One electron in C₂H₄¹⁵⁺, with neighbouring nuclei 0.8 bohr apart

Nuclei of charges 6, 6, 1, 1, 1 and 1 are fixed at the corners ±x, ±y and ±z of a regular octahedron of edge 0.8 bohr. In atomic units and in the continuum, an electron has h = −∇²/2 − Σ Zₖ/rₖ. Bound its lowest level E.

Final and intermediate bounds are rounded outwards (lower ones down, upper ones up), with their coefficients rounded in the safe direction and distances between nuclei down. Gaps come from the printed bounds.

1. The united atom. With kinetic shares 3/8, 3/8, 1/16, 1/16, 1/16, 1/16, h is an average of atoms of charge 16, so E ≥ −16²/2 = −128.

2. One function on each nucleus. With K = (κ² − ∇²)/2, each 1/rₖ is K/κ on e^(−κrₖ) and at most K/(2κ) on its K-orthogonal complement (Coulomb Sturmians). In K's inner product their normalized overlap is S = (1 + κd)e^(−κd) at distance d. So h's nth level is at least −κ²/2 if Σ Zₖ + λₙ ≤ 2κ, where λₙ is the nth largest eigenvalue of SₖₗZₗ.
At κ = 11.1, S is at most 0.0014 (d = 0.8) and 0.0001 (d = 0.8√2), and λ₁ is at most the largest row sum with the weights 1, 1, 0.01, 0.01, 0.01, 0.01:
nuclei 1 and 2: 6 + 0.04·0.0014 + 6·0.0001 ≤ 6.001
nuclei 3, 4, 5 and 6: 1 + (12.02·0.0014 + 0.01·0.0001)/0.01 ≤ 2.683
As 16 + 6.001 ≤ 2·11.1, E ≥ −11.1²/2 ≥ −61.61.

3. A ball around each nucleus. For any vector field F, −∇² ≥ div F − F². Take F outward, of size Z(1 − x²) with x = r/a, in disjoint balls of radius a, and zero outside. In a ball that leaves the potential −W, with W ≤ Z²(1 − x²)²/2 + 2Zx/a + Σ Zₖ/(dₖ − ax), summed over the other nuclei at distances dₖ. That sum is convex, so it lies below its chord. The resulting quartic is convex for x ≥ 0.6, and below that x² − x⁴/2 ≥ 0.82x². Outside the balls the attraction is harmonic, so it peaks on a surface, where it's below W. Hence E ≥ −max W.
Nuclei 1 and 2, a = 0.48: the chord runs from 4/0.8 + 6/1.131 ≤ 10.31 to 4/0.32 + 6/0.651 ≤ 21.72, so
W ≤ 28.31 + 36.41x − 36x² + 18x⁴ ≤ max(28.31 + 0.6·36.41 − 0.36·29.52, 46.72) = 46.72.
Nuclei 3, 4, 5 and 6, a = 0.32: the chord runs from 14/0.8 + 1/1.131 ≤ 18.39 to 14/0.48 + 1/0.811 ≤ 30.40, so
W ≤ 18.89 + 18.26x − x² + x⁴/2 ≤ max(18.89 + 0.6·18.26 − 0.36·0.82, 36.65) = 36.65.
So E ≥ −46.72.

4. A trial state. Put e^(−s) at nucleus 1, with s = 6r. Its kinetic energy is (1/2)·6², and its potential is 6·v(s), with v = 1/s − (1/s + 1)e^(−2s).
Charge 6 at the centre: v = 1.
Charge 4 at distance 0.8: s = 4.8 and v ≥ 0.20825.
Charge 6 at distance 0.8√2: s ≤ 6.7883 and v ≥ 0.14731.
So E ≤ (1/2)·6² − 6·(6 + 4·0.20825 + 6·0.14731) ≤ −28.30.

Result: −46.72 ≤ E ≤ −28.30. Relative to the trial state's total binding, 28.30, the gaps are 352% (united atom), 118% (Sturmians) and 65.1% (balls). The nuclei repel by 52/0.8 + 38/(0.8√2) ≥ 98.58, so the total is at least 51.86, above the −18 of separated nuclei.

Second case. Nuclei of charges 6, 6, 1, 1, 1 and 1 are fixed at the corners ±x, ±y and ±z of a regular octahedron of edge 1.65 bohr.

1. The united atom. As in the last case.

2. A ball around each nucleus.
Nuclei 1 and 2, a = 0.99: the chord runs from 4/1.65 + 6/2.333 ≤ 4.997 to 4/0.66 + 6/1.343 ≤ 10.53, so
W ≤ 22.997 + 17.66x − 36x² + 18x⁴ ≤ max(22.997 + 17.66²/(4·29.52), 22.657) ≤ 25.64.
Nuclei 3, 4, 5 and 6, a = 0.66: the chord runs from 14/1.65 + 1/2.333 ≤ 8.914 to 14/0.99 + 1/1.673 ≤ 14.74, so
W ≤ 9.414 + 8.857x − x² + x⁴/2 ≤ max(9.414 + 0.6·8.857 − 0.36·0.82, 17.771) ≤ 17.78.
So E ≥ −25.64.

3. A trial state. Put e^(−s) at nucleus 1, with s = 6r. Its kinetic energy is (1/2)·6², and its potential is 6·v(s), with v = 1/s − (1/s + 1)e^(−2s).
Charge 6 at the centre: v = 1.
Charge 4 at distance 1.65: s = 9.9 and v ≥ 0.10101.
Charge 6 at distance 1.65√2: s ≤ 14.001 and v ≥ 0.071423.
So E ≤ (1/2)·6² − 6·(6 + 4·0.10101 + 6·0.071423) ≤ −22.99.

Result: −25.64 ≤ E ≤ −22.99. Relative to the trial state's total binding, 22.99, the gaps are 457% (united atom) and 11.5% (balls). The nuclei repel by 52/1.65 + 38/(1.65√2) ≥ 47.80, so the total is at least 22.16, above the −18 of separated nuclei.

Third case. Nuclei of charges 6, 6, 1, 1, 1 and 1 are fixed at the corners ±x, ±y and ±z of a regular octahedron of edge 2 bohr.

1. The united atom. As in the last case.

2. A ball around each nucleus.
Nuclei 1 and 2, a = 1.2: the chord runs from 4/2 + 6/2.828 ≤ 4.122 to 4/0.8 + 6/1.628 ≤ 8.686, so
W ≤ 22.122 + 14.57x − 36x² + 18x⁴ ≤ max(22.122 + 14.57²/(4·29.52), 18.692) ≤ 23.92.
Nuclei 3, 4, 5 and 6, a = 0.8: the chord runs from 14/2 + 1/2.828 ≤ 7.354 to 14/1.2 + 1/2.028 ≤ 12.16, so
W ≤ 7.854 + 7.306x − x² + x⁴/2 ≤ max(7.854 + 0.6·7.306 − 0.36·0.82, 14.66) = 14.66.
So E ≥ −23.92.

3. A trial state. Put e^(−s) at nucleus 1, with s = 6r. Its kinetic energy is (1/2)·6², and its potential is 6·v(s), with v = 1/s − (1/s + 1)e^(−2s).
Charge 6 at the centre: v = 1.
Charge 4 at distance 2: s = 12 and v ≥ 0.083333.
Charge 6 at distance 2√2: s ≤ 16.971 and v ≥ 0.058924.
So E ≤ (1/2)·6² − 6·(6 + 4·0.083333 + 6·0.058924) ≤ −22.12.

Result: −23.92 ≤ E ≤ −22.12. Relative to the trial state's total binding, 22.12, the gaps are 479% (united atom) and 8.1% (balls). The nuclei repel by 52/2 + 38/(2√2) ≥ 39.43, so the total is at least 15.51, above the −18 of separated nuclei.